Bottom of the lowest band, from local energies, in a simple cubic lattice with space group P4₂32

A particle in the infinite continuum has H = −∇² + V, where

V = −0.8 C₁ − 0.2 C₂
C₁ = sin x sin y sin z
C₂ = cos 2x cos y − cos 2x cos z + cyclic

Lengths are in units of a/2π and energies of (2πħ/a)²/2m, for a cube of side a. Reciprocal vectors G = (h, j, l) have integer entries, and |G|² = h² + j² + l². Bound the least energy E₀, which is measured from V's mean. “+ cyclic” adds the two images, under x → y → z → x, of all the terms before it in its sum.

Bounds and percentage ranges are rounded outwards (lower limits down, upper ones up). Percentages come from the printed numbers.

Term by term V ≥ −(0.8×1 + 0.2×6) = −2, and subdividing the cell proves V ≥ v = −0.801. To improve on E₀ ≥ −0.801, write H = (∇ + ∇S)†·(∇ + ∇S) + ε, with S real and periodic. Here ε = V + ∇²S − |∇S|² is the local energy of exp(−S). The first term is nonnegative and annihilates exp(−S), so min ε ≤ E₀ ≤ max ε (Barta).

Build S from C₁ and C₂. Each symmetrized wave C below has −∇²C = tC, so its coefficient in ∇Cᵢ·∇Cⱼ is that in CᵢCⱼ times (tᵢ + tⱼ − t)/2.

wave | t | size at most
C₁ | 3 | 1
C₂ | 5 | 6
C₃ = cos(x + y) + cos(x − y) + cyclic | 2 | 6
C₄ = cos 2x + cos 2y + cos 2z | 4 | 3
C₅ = cos 2x cos y cos z + cyclic | 6 | 3
C₆ = cos(2x + 2y) + cos(2x − 2y) + cyclic | 8 | 6
C₇ = cos 3x cos y + cos 3x cos z + cyclic | 10 | 6
C₈ = cos 2x cos 2y cos 2z | 12 | 1
C₉ = cos 3x cos 2y cos z + cos 3x cos y cos 2z + cyclic | 14 | 6
C₁₀ = sin 3x sin 2y sin z − sin 3x sin y sin 2z + cyclic | 14 | 6
C₁₁ = cos 4x + cos 4y + cos 4z | 16 | 3
C₁₂ = cos 4x cos y cos z + cyclic | 18 | 3
C₁₃ = cos(3x + 3y) + cos(3x − 3y) + cyclic | 18 | 6
C₁₄ = cos 4x cos 2y + cos 4x cos 2z + cyclic | 20 | 6

C₁² = 1/8 − (1/8) C₄ + (1/16) C₆ − (1/8) C₈, so |∇C₁|² = 3/8 − (1/8) C₄ − (1/16) C₆ + (3/8) C₈
C₁C₂ = (1/4) C₁₀, so ∇C₁·∇C₂ = −(3/4) C₁₀
C₂² = 3/2 − (3/4) C₃ + (1/2) C₄ + 2 C₅ − (1/2) C₆ − (1/2) C₇ − 3 C₈ + C₉ + (1/2) C₁₁ − C₁₂ − (1/4) C₁₃ + (1/4) C₁₄, so |∇C₂|² = 15/2 − 3 C₃ + (3/2) C₄ + 4 C₅ − (1/2) C₆ + 3 C₈ − 2 C₉ − (3/2) C₁₁ + 4 C₁₂ + C₁₃ − (5/4) C₁₄

For S = s₁C₁ + s₂C₂, ε has mean −0.375 s₁² − 7.5 s₂², and its terms include C₁ times −0.8 − 3 s₁ and C₂ times −0.2 − 5 s₂.

The coefficients −4/15 and −0.04 would make ∇²S cancel V. Tuned for a term-by-term estimate, S = −0.26 C₁ − 0.04 C₂ gives
ε = −0.03735 − 0.02 C₁ + 0.0048 C₃ + 0.00605 C₄ − 0.0064 C₅ + 0.005025 C₆ − 0.03015 C₈ + 0.0032 C₉ + 0.0156 C₁₀ + 0.0024 C₁₁ − 0.0064 C₁₂ − 0.0016 C₁₃ + 0.002 C₁₄.
The waves add up to at most 0.30725 in size, so E₀ ≥ −0.3446.

Tuned for the true minimum, S = −0.26 C₁ − 0.039 C₂ gives
ε = −0.0367575 − 0.02 C₁ − 0.005 C₂ + 0.004563 C₃ + 0.0061685 C₄ − 0.006084 C₅ + 0.0049855 C₆ − 0.029913 C₈ + 0.003042 C₉ + 0.01521 C₁₀ + 0.0022815 C₁₁ − 0.006084 C₁₂ − 0.001521 C₁₃ + 0.00190125 C₁₄.
Subdivision proves −0.0953 ≤ ε ≤ 0.021 everywhere.

Since min ε is concave in S, it can be maximized numerically, and then proved by subdivision. The listed waves join S in order of their terms' sizes in the last ε above. The shortfall is measured from the upper end of −0.03859 ≤ E₀ ≤ −0.03858, which Ritz's method and a Schur complement give in 608 fully symmetric functions (the ground state is positive, so it has that symmetry).

waves in S | rounded coefficients of C₁, C₂ | E₀ ≥ | relative shortfall | time
C₁ and C₂ | −0.25, −0.038 | −0.0933 | 142% | 0.4 s
+ C₆, C₁₀ | −0.26, −0.039 | −0.0705 | 83% | 7.8 s
+ C₃, C₄, C₈ | −0.27, −0.039 | −0.0597 | 55% | 0.6 s
+ C₅, C₇, C₉, C₁₁, C₁₂, C₁₃, C₁₄ | −0.27, −0.040 | −0.0422 | 9.4% | 0.8 s

The dual of the first row minimizes the energy over densities subject only to the uncertainty relation ⟨−∇²⟩ ≥ (9/4) ⟨C₁⟩²/⟨3/8 − (1/8) C₄ − (1/16) C₆ + (3/8) C₈⟩ and those for other mixtures of C₁ and C₂. These means are uncertified:

mean of | relaxed density | ground state
C₁ | 0.13 | 0.07
C₂ | 0.36 | 0.12
−∇² | 0.084 | 0.038

Second-order perturbation theory gives −0.8²×(1/8)/3 − 0.2²×(3/2)/5 ≈ −0.038667, which is provably too low, by 0.19% to 0.23% of |E₀|.